Ising model on the fluorite lattice, with J₁, J₃ and h

The infinite fluorite lattice has sites (0,0,0) of type A and (1,1,−1), (1,1,1) of type B, repeated with periods (2,2,0), (2,0,2) and (0,2,2), with metric R² = x² + y² + z². Each site has a spin σ = ±1, and H = Σ J σᵢσⱼ − Σ h σᵢ, counting each pair once, with couplings labelled by symmetry class.

class | R² | example | pairs per site
1 | 3 | (0,0,0) to (1,1,1), A–B | 8/3
3 | 8 | (−1,−1,1) to (1,1,1), B–B | 4

Bound the ground-state energy per site, E₀, for (J₁, J₃, h) = (−4, 2, 3), (4, 2, 1), (3, 2, 5) and (4, 1, 1).

With spatial averages M = ⟨σ⟩ and C = ⟨σᵢσⱼ⟩, the energy per site is E = (8/3)J₁C₁ + 4J₃C₃ − (1/3)hM_A − (2/3)hM_B. An inequality that holds in every state of a small cluster can be averaged over all the cluster's symmetry images. That makes it a linear constraint on these moments in any configuration, periodic or not. Below, a, b, c, … are the values on a cluster's sites, in order, and brackets give the classes of their pairs. Each step adds a constraint that the last optimum violates, and minimizes E again. The steps were picked from a wider search, with the final certificate known.

For (−4, 2, 3), E = −M_A − 2M_B − (32/3)C₁ + 8C₃. Term by term, E ≥ −65/3 at the moments (M_A, M_B, C₁, C₃) = (1, 1, 1, −1).
On the pair a (−1,−1,1), b (1,1,1) [types BB; in class 3], L₁ = ⟨(1−a)(1−b)⟩ = 1 − 2M_B + C₃ ≥ 0. It was −2 at the last optimum; now linear programming gives E ≥ −59/3 at (1, 0, 1, −1).
On (0,0,0), (1,1,1) [types AB; in class 1], L₂ = ⟨(1−a)(1+b)⟩ = 1 − M_A + M_B − C₁ ≥ 0. It was −1; now E ≥ −56/3 at (0, 0, 1, −1).
On the triangle a (0,0,0), b (−1,−1,1), c (1,1,1) [types ABB; ab, ac in class 1; bc in 3], ⟨(b+c−a)²⟩ = 3 − 4C₁ + 2C₃ ≥ 1, as the sum is odd, so L₃ = 1 − 2C₁ + C₃ ≥ 0. It was −2; now E ≥ −9 at (1, 0, 0, −1).
On (1,1,−1), (1,−1,1), (3,1,1) [types BBB; all pairs in class 3], (a+b+c)² ≥ 1 gives L₄ = 1 + 3C₃ ≥ 0. It was −2; now E ≥ −71/9 at (1, 1/3, 1/3, −1/3).
On the regular tetrahedron a (1,−1,−1), b (3,1,−1), c (3,−1,1), d (1,1,1) [types BBBB; all pairs in class 3], ⟨(a+b+c+d−1)²⟩ = 5 − 8M_B + 12C₃ ≥ 1, so L₅ = 1 − 2M_B + 3C₃ ≥ 0. It was −2/3; now E ≥ −22/3 at (1, 1/2, 1/2, 0).
The certificate is E + 22/3 = (1/6)L₁ + (16/3)L₃ + (5/6)L₅ + (1 − M_A), in which no term is negative. From above, a search of periodic cells suggests σ = −1 only at (1,1,1), (1,1,3), with periods (4,0,0), (0,4,0), (0,0,4) (12-site cell). Per cell 8 of 32 and 24 of 48 pairs are antiparallel, which matches the optimum, so E₀ = −22/3.
Relative to the ordering energy (a uniformly random configuration’s energy minus this one’s), 22/3, the gap went 195%, 168%, 155%, 23%, 7.6%, 0, and dropping one constraint reopens it to 1.5% (L₁), 82% (L₃) or 7.6% (L₅). For general couplings the multipliers are (3h − 4J₁ − 12J₃)/6 on L₁, −4J₁/3 on L₃, (4J₁ + 12J₃ − h)/6 on L₅ and h/3 on (1 − M_A). Varying J₃ alone, the proof holds for 19/12 ≤ J₃ ≤ 25/12. Below 19/12 the structure is beaten by σ = +1 everywhere, with moments (1, 1, 1, 1).

For (4, 2, 1), E = −(1/3)M_A − (2/3)M_B + (32/3)C₁ + 8C₃. With L₁ to L₅, E ≥ −41/3 at (1, 0, −1, −1/3).
On the sites of L₂, L₆ = ⟨(1−a)(1−b)⟩ = 1 − M_A − M_B + C₁ ≥ 0. It was −1; now E ≥ −40/3 at (0, 0, −1, −1/3).
On the sites of L₃, (a+b+c)² ≥ 1 gives L₇ = 1 + 2C₁ + C₃ ≥ 0. It was −4/3; now E ≥ −58/9 at (2/3, 0, −1/3, −1/3).
On the centred tetrahedron a (−1,−1,−1), b (1,1,−1), c (0,0,0), d (1,−1,1), e (−1,1,1) [types BBABB; ac, bc, cd, ce in 1; ab, ad, ae, bd, be, de in 3], ⟨(a+b+c+d+e)²⟩ = 5 + 8C₁ + 12C₃ ≥ 1, so L₈ = 1 + 2C₁ + 3C₃ ≥ 0. It was −2/3; now E ≥ −17/3 at (0, 1/2, −1/2, 0).
On the sites of L₈, ⟨(a+b+2c+d+e−1)²⟩ = 9 − 4M_A − 8M_B + 16C₁ + 12C₃ ≥ 1, so L₉ = 2 − M_A − 2M_B + 4C₁ + 3C₃ ≥ 0. It was −1; now E ≥ −16/3 at (1, −1/2, −1/2, 0).
The certificate is E + 16/3 = (7/2)L₇ + (7/6)L₈ + (1/3)L₉. Take σ = −1 only where x + y − z ≡ 0, 3, 5 mod 8 (6-site cell). Per cell 12 of 16 and 12 of 24 pairs are antiparallel, and the moments are (0, 0, −1/2, 0), so E₀ = −16/3.
Relative to the ordering energy, 16/3, the gap went 156%, 150%, 21%, 6.3%, 0, and dropping one constraint reopens it to 44% (L₇), 15% (L₈) or 6.3% (L₉). The simpler choice of σ = −1 on type A and σ = +1 on type B has moments (−1, 1, −1, 1), so the certificate's nonzero term is L₈ = 2, and it lies (7/6)·2 = 7/3 above the lower bound.

For (3, 2, 5), E = −(5/3)M_A − (10/3)M_B + 8C₁ + 8C₃. With L₁ to L₉, E ≥ −13/3 at (1, 0, 0, −1/3).
The certificate is E + 13/3 = (1/6)L₅ + (1/3)L₆ + (7/6)L₈ + (4/3)L₉. Take σ = −1 only where y ≡ 1 mod 4 (6-site cell). Per cell 8 of 16 and 16 of 24 pairs are antiparallel, which matches the optimum, so E₀ = −13/3.
Relative to the ordering energy, 13/3, dropping one constraint reopens the gap to 10% (L₈) or 31% (L₉). Dropping just L₅ or L₆ costs nothing. As M_A = 1 − 2L₆ − L₈ + L₉, and M_A ≤ 1 always, any configuration within ε of E₀ has 1 − 6ε ≤ M_A ≤ 1.

For (4, 1, 1), E = −(1/3)M_A − (2/3)M_B + (32/3)C₁ + 4C₃. With L₁ to L₉, E ≥ −7 at (−1, 1, −1, 1).
The certificate is E + 7 = (1/6)L₁ + (1/3)L₆ + (23/6)L₇ + (8/3)(1 + C₁). Take σ = −1 on type A and σ = +1 on type B. Per cell 8 of 8 and 0 of 12 pairs are antiparallel, which matches the optimum, so E₀ = −7.
Relative to the ordering energy, 7, dropping one constraint reopens the gap to 29% (L₇). Dropping just L₁ or L₆ costs nothing. For general couplings the multipliers are h/6 on L₁, h/3 on L₆, (24J₃ − h)/6 on L₇ and (8J₁ − 24J₃)/3 on (1 + C₁). Varying h alone, the proof holds for 0 ≤ h ≤ 24.

The searches whose results were kept took 0.4 s.